Anticommutation bounds for the Γ model on a Möbius ladder with 5 rungs

With Pauli matrices X, Y, Z on 10 sites, H is the sum of
YᵢZⱼ + ZᵢYⱼ on i–j = 1–6, 2–7, 3–8, 4–9, 5–10
XᵢZⱼ + ZᵢXⱼ on i–j = 1–2, 3–4, 5–6, 7–8, 9–10
XᵢYⱼ + YᵢXⱼ on i–j = 1–10, 2–3, 4–5, 6–7, 8–9
Bound its lowest eigenvalue E₀.

Bounds, including those on the stars' eigenvalues, are rounded outwards (lower ones down, upper ones up). Percentages come from the printed bounds.

The 30 terms alone give E₀ ≥ −30×1 = −30. If strings P anticommute in pairs, (Σ cP)² = Σ c². Split H into such groups, and add up their minima:
  Y₁Z₆ + Z₁X₂ + X₁Y₁₀ ≥ −√3
  Z₁Y₆ + X₁Z₂ + Y₁X₁₀ ≥ −√3
  Y₂Z₇ + X₇Z₈ + X₆Y₇ ≥ −√3
  Z₂Y₇ + Z₇X₈ + Y₆X₇ ≥ −√3
  Y₃Z₈ + Z₃X₄ + Y₂X₃ ≥ −√3
  Z₃Y₈ + X₃Z₄ + X₂Y₃ ≥ −√3
  Y₄Z₉ + X₉Z₁₀ + X₈Y₉ ≥ −√3
  Z₄Y₉ + Z₉X₁₀ + Y₈X₉ ≥ −√3
  Y₅Z₁₀ + Z₅X₆ + Y₄X₅ ≥ −√3
  Z₅Y₁₀ + X₅Z₆ + X₄Y₅ ≥ −√3
So E₀ ≥ −10×√3 ≥ −17.321.

Or split H into stars, each with half of each of one site's bonds. Their lowest eigenvalues are at least −1.708 for {1…10}, so E₀ ≥ −17.08.

From above, take a stabilizer state with Y₁Z₆ = Z₁Y₆ = Y₄Z₉ = Z₄Y₉ = Y₅Z₁₀ = Z₅Y₁₀ = X₇Z₈ = Z₇X₈ = X₂Y₃ = Y₂X₃ = −1. The other 20 terms average 0, as each anticommutes with one of these (Y₂Z₇ with X₇Z₈, Z₂Y₇ with X₇Z₈, Y₃Z₈ with Z₇X₈, Z₃Y₈ with X₇Z₈, X₁Z₂ with Y₁Z₆, Z₁X₂ with Y₁Z₆, X₃Z₄ with Y₄Z₉, Z₃X₄ with Y₄Z₉, …). So E₀ ≤ −10×1 = −10.

Diagonalization certifies −14.13138 ≤ E₀ ≤ −14.13137. Relative to that upper bound, the groups are 23% off, the stars 21% and the stabilizer state 29%. A moment bound minimizes ⟨H⟩ requiring only ⟨O†O⟩ ≥ 0, for O in the span of 1 and:
  the 30 single Paulis (48 moments after symmetry): no gain over −30
  the 30 terms, knowing only which anticommute (Lovász): E₀ ≥ −17.321, 23% off
  the terms, with their true products (45 moments): E₀ ≥ −17.321, 23% off
  + all strings on a site or bond (651 moments, 2 s): E₀ ≥ −15.402, 9.0% off
  + products of touching terms (1203 moments, 6 s): E₀ ≥ −14.667, 3.8% off
  + products of any two terms (3316 moments, 140 s): E₀ ≥ −14.314, 1.3% off

Uncertified means of each type of term:
term | Lovász | last relaxation | a ground state
YZ | −0.577 | −0.337 | −0.329
ZY | −0.577 | −0.337 | −0.329
XZ | −0.577 | −0.547 | −0.542
ZX | −0.577 | −0.547 | −0.542
XY | −0.577 | −0.547 | −0.542
YX | −0.577 | −0.547 | −0.542